A correlation in the repulsive lattice gas on the hyperhoneycomb lattice with two types of bond

The infinite hyperhoneycomb lattice has sites A, B, C and D in each cell (x,y,z). With a bare letter meaning cell 0, the bonds of type 1 are the translates of A–B, A–B(0,−1,0), C–D and C–D(−1,0,0); those of type 2 are the translates of A–D(0,0,−1) and B–C. Each site holds n = 0 or 1 particles. The Boltzmann weight has a factor (1/10)^(nᵢnⱼ) for each bond of type 1, (3/5)^(nᵢnⱼ) for each bond of type 2 and 5^nᵢ for each site. Bound ⟨nᵢnⱼ⟩ on sites B and C, averaged over the lattice's symmetries, in any periodic Gibbs state.

Bounds are rounded outwards (lower ones down, upper ones up), and the gaps between them come from the printed numbers.

Averaging over lattice symmetries keeps a state Gibbs. In a Gibbs state any finite set of free sites has Boltzmann probabilities given its boundary (the Dobrushin–Lanford–Ruelle equations), but the boundary's distribution is unknown. So any quantity's average lies between its least and greatest conditional mean, and terms that average to zero by symmetry may be added to it first. The tables give these conditional means, with one boundary state for each distinct row of means, and in each ⟨X⟩ is the wanted average.

Let site 0 = A be free, with the boundary 1 = B, 2 = B(0,−1,0), 3 = D(0,0,−1). Take X = n₀n₃, Y = (n₁ + n₂)/2, V = n₃ and W = n₀. By symmetry ⟨Y⟩ = ⟨V⟩ and ⟨W⟩ = ⟨V⟩.
boundary | odds 0:1 | X | Y | V | W | X + (7/17)(Y − V) + (1/56)(W − V) | X + (5/16)(Y − V) + (2/5)(W − V)
000 | 1:5 | 0 | 0 | 0 | 5/6 | 0.015 | 0.333
001 | 1:3 | 3/4 | 0 | 1 | 3/4 | 0.334 | 27/80
010 | 2:1 | 0 | 1/2 | 0 | 1/3 | 0.212 | 0.290
011 | 10:3 | 3/13 | 1/2 | 1 | 3/13 | 69/6188 | −0.233
110 | 20:1 | 0 | 1 | 0 | 1/21 | 0.413 | 0.332
111 | 100:3 | 3/103 | 1 | 1 | 3/103 | 0.012 | −0.359
X + (7/17)(Y − V) + (1/56)(W − V) is least at 011, so ⟨X⟩ ≥ 69/6188. X + (5/16)(Y − V) + (2/5)(W − V) is greatest at 001, so ⟨X⟩ ≤ 27/80.

Let sites 0 = D(0,0,−1) and 1 = A be free, with the boundary 2 = C(0,0,−1), 3 = C(1,0,−1), 4 = B, 5 = B(0,−1,0). Take X = n₀n₁, Y = (n₀ + n₁)/2 and V = (n₂ + n₃ + n₄ + n₅)/4. By symmetry ⟨Y⟩ = ⟨V⟩.
boundary | odds 00:01:10:11 | X | Y | V | X − (4/9)(Y − V) | X − (1/3)(Y − V)
0000 | 1:5:5:15 | 15/26 | 10/13 | 0 | 0.235 | 25/78
0001 | 2:1:10:3 | 3/16 | 17/32 | 1/4 | 0.063 | 0.094
0011 | 20:1:100:3 | 3/124 | 107/248 | 1/2 | 61/1116 | 0.047
0101 | 20:10:10:3 | 3/43 | 13/43 | 1/2 | 0.158 | 0.136
0111 | 200:10:100:3 | 3/313 | 58/313 | 3/4 | 0.261 | 0.198
1111 | 2000:100:100:3 | 3/2203 | 0.047 | 1 | 0.425 | 0.319
X − (4/9)(Y − V) is least at 0011, so ⟨X⟩ ≥ 61/1116. X − (1/3)(Y − V) is greatest at 0000, so ⟨X⟩ ≤ 25/78.

Let sites 0 = B(0,−1,0) and 1 = A be free, with the boundary 2 = A(0,−1,0), 3 = C(0,−1,0), 4 = B, 5 = D(0,0,−1). Take X = (n₀n₃ + n₁n₅)/2, Y = (n₀ + n₁)/2 and V = (n₃ + n₅)/2. By symmetry ⟨Y⟩ = ⟨V⟩.
boundary | odds 00:01:10:11 | X | Y | V | X + (1/8)(Y − V) | X + (1/2)(Y − V)
0000 | 2:10:10:5 | 0 | 5/9 | 0 | 0.069 | 0.278
0001 | 2:6:10:3 | 3/14 | 11/21 | 1/2 | 0.217 | 0.226
0010 | 4:2:20:1 | 0 | 4/9 | 0 | 0.056 | 0.222
0011 | 20:6:100:3 | 3/86 | 56/129 | 1/2 | 55/2064 | 0.002
0101 | 10:30:30:9 | 39/79 | 39/79 | 1 | 0.430 | 0.241
0110 | 20:10:60:3 | 21/62 | 38/93 | 1/2 | 0.327 | 109/372
0111 | 100:30:300:9 | 174/439 | 174/439 | 1 | 0.321 | 0.095
1010 | 40:20:20:1 | 0 | 7/27 | 0 | 0.032 | 0.130
1011 | 200:60:100:3 | 21/242 | 83/363 | 1/2 | 0.053 | −0.049
1111 | 1000:300:300:9 | 0.192 | 0.192 | 1 | 0.091 | −0.212
X + (1/8)(Y − V) is least at 0011, so ⟨X⟩ ≥ 55/2064. X + (1/2)(Y − V) is greatest at 0110, so ⟨X⟩ ≤ 109/372.

Let sites 0 = A, 1 = B and 2 = A(0,1,0) be free, with the boundary 3 = B(0,−1,0), 4 = D(0,0,−1), 5 = C, 6 = B(0,1,0), 7 = D(0,1,−1). Take X = (n₀n₄ + n₂n₇)/2, Y = n₁, V = (n₄ + n₇)/2 and W = (n₀ + n₂)/2. By symmetry ⟨Y⟩ = ⟨V⟩ and ⟨W⟩ = ⟨Y⟩.
boundary | X | Y | V | W | X + (2/23)(Y − V) + (1/29)(W − Y) | X + (3/5)(Y − V) + (4/15)(W − Y)
00000 | 0 | 5/21 | 0 | 5/7 | 0.037 | 0.270
00001 | 3/10 | 13/45 | 1/2 | 29/45 | 0.294 | 0.268
00010 | 0 | 7/15 | 0 | 2/5 | 0.038 | 0.262
00011 | 3/46 | 103/207 | 1/2 | 74/207 | 0.060 | 0.026
00100 | 0 | 3/19 | 0 | 43/57 | 0.034 | 0.254
00101 | 129/398 | 39/199 | 1/2 | 413/597 | 0.315 | 2453/8955
00110 | 0 | 21/61 | 0 | 82/183 | 0.034 | 0.234
00111 | 0.078 | 309/829 | 1/2 | 0.401 | 0.068 | 0.009
01001 | 93/163 | 169/489 | 1 | 93/163 | 0.521 | 0.238
01010 | 9/38 | 91/171 | 1/2 | 56/171 | 0.233 | 0.202
01011 | 228/793 | 103/183 | 1 | 228/793 | 0.240 | −0.048
01101 | 0.625 | 0.241 | 1 | 0.625 | 0.572 | 0.272
01110 | 0.270 | 273/673 | 1/2 | 0.378 | 0.261 | 0.206
01111 | 0.3333 | 309/709 | 1 | 0.3333 | 0.281 | −0.033
10010 | 0 | 49/69 | 0 | 3/23 | 0.042 | 0.271
10011 | 9/218 | 721/981 | 1/2 | 101/981 | 0.040 | 0.014
10110 | 0 | 147/247 | 0 | 121/741 | 0.037 | 0.242
10111 | 0.052 | 0.625 | 1/2 | 0.130 | 0.046 | −0.005
11011 | 0.07785 | 0.75838 | 1 | 0.07785 | 0.03337 | −0.249
11111 | 0.099 | 0.653 | 1 | 0.099 | 0.050 | −0.257
X + (2/23)(Y − V) + (1/29)(W − Y) is least at 11011, so ⟨X⟩ ≥ 0.0333. X + (3/5)(Y − V) + (4/15)(W − Y) is greatest at 00101, so ⟨X⟩ ≤ 2453/8955.

Using every such identity gives a linear program for the boundary states' probabilities. Each row below adds one set of free sites, which replaces any that it contains. Gaps are relative to |⟨nᵢnⱼ⟩|, which is 0.147 at the last row's midpoint.
region added | unknowns | ⟨nᵢnⱼ⟩ ≥ | ⟨nᵢnⱼ⟩ ≤ | gap | time
each single site | 6 | 0.013 | 0.335 | 219% | <0.01 s
D(0,0,−1), A | 6 | 0.056 | 0.320 | 180% | <0.01 s
B(0,−1,0), A | 16 | 0.073 | 0.259 | 127% | 0.01 s
B(0,−1,0), C(0,−1,0), A | 24 | 0.093 | 0.217 | 84% | 0.02 s
A, B, A(0,1,0) | 44 | 0.093 | 0.191 | 67% | 0.04 s
D(0,0,−1), B(0,−1,0), C(0,−1,0), A | 44 | 0.102 | 0.190 | 60% | 0.03 s
D(0,0,−1), D(0,1,−1), A, B, A(0,1,0) | 72 | 0.120 | 0.180 | 41% | 0.05 s
D(0,0,−1), D(0,1,−1), A, B, C, A(0,1,0) | 84 | 0.121 | 0.178 | 39% | 0.08 s
D(0,0,−1), B(0,−1,0), C(0,−1,0), A, B, C, A(0,1,0) | 288 | 0.128 | 0.165 | 25% | 1 s
D(0,0,−1), D(0,1,−1), B(0,−1,0), C(0,−1,0), A, B, C, A(0,1,0) | 288 | 0.129 | 0.165 | 24% | 2 s

In row 8, the range is [0.006, 0.501] from one region and its own symmetries alone, [0.096, 0.227] with identities between single sites and [0.121, 0.179] with those between pairs. With the weight (1/10)^(nᵢnⱼ) changed to w^(nᵢnⱼ), row 8 gives [0.092, 0.172] at w = 1/20, [0.159, 0.193] at w = 1/6 and [0.204, 0.222] at w = 1/4.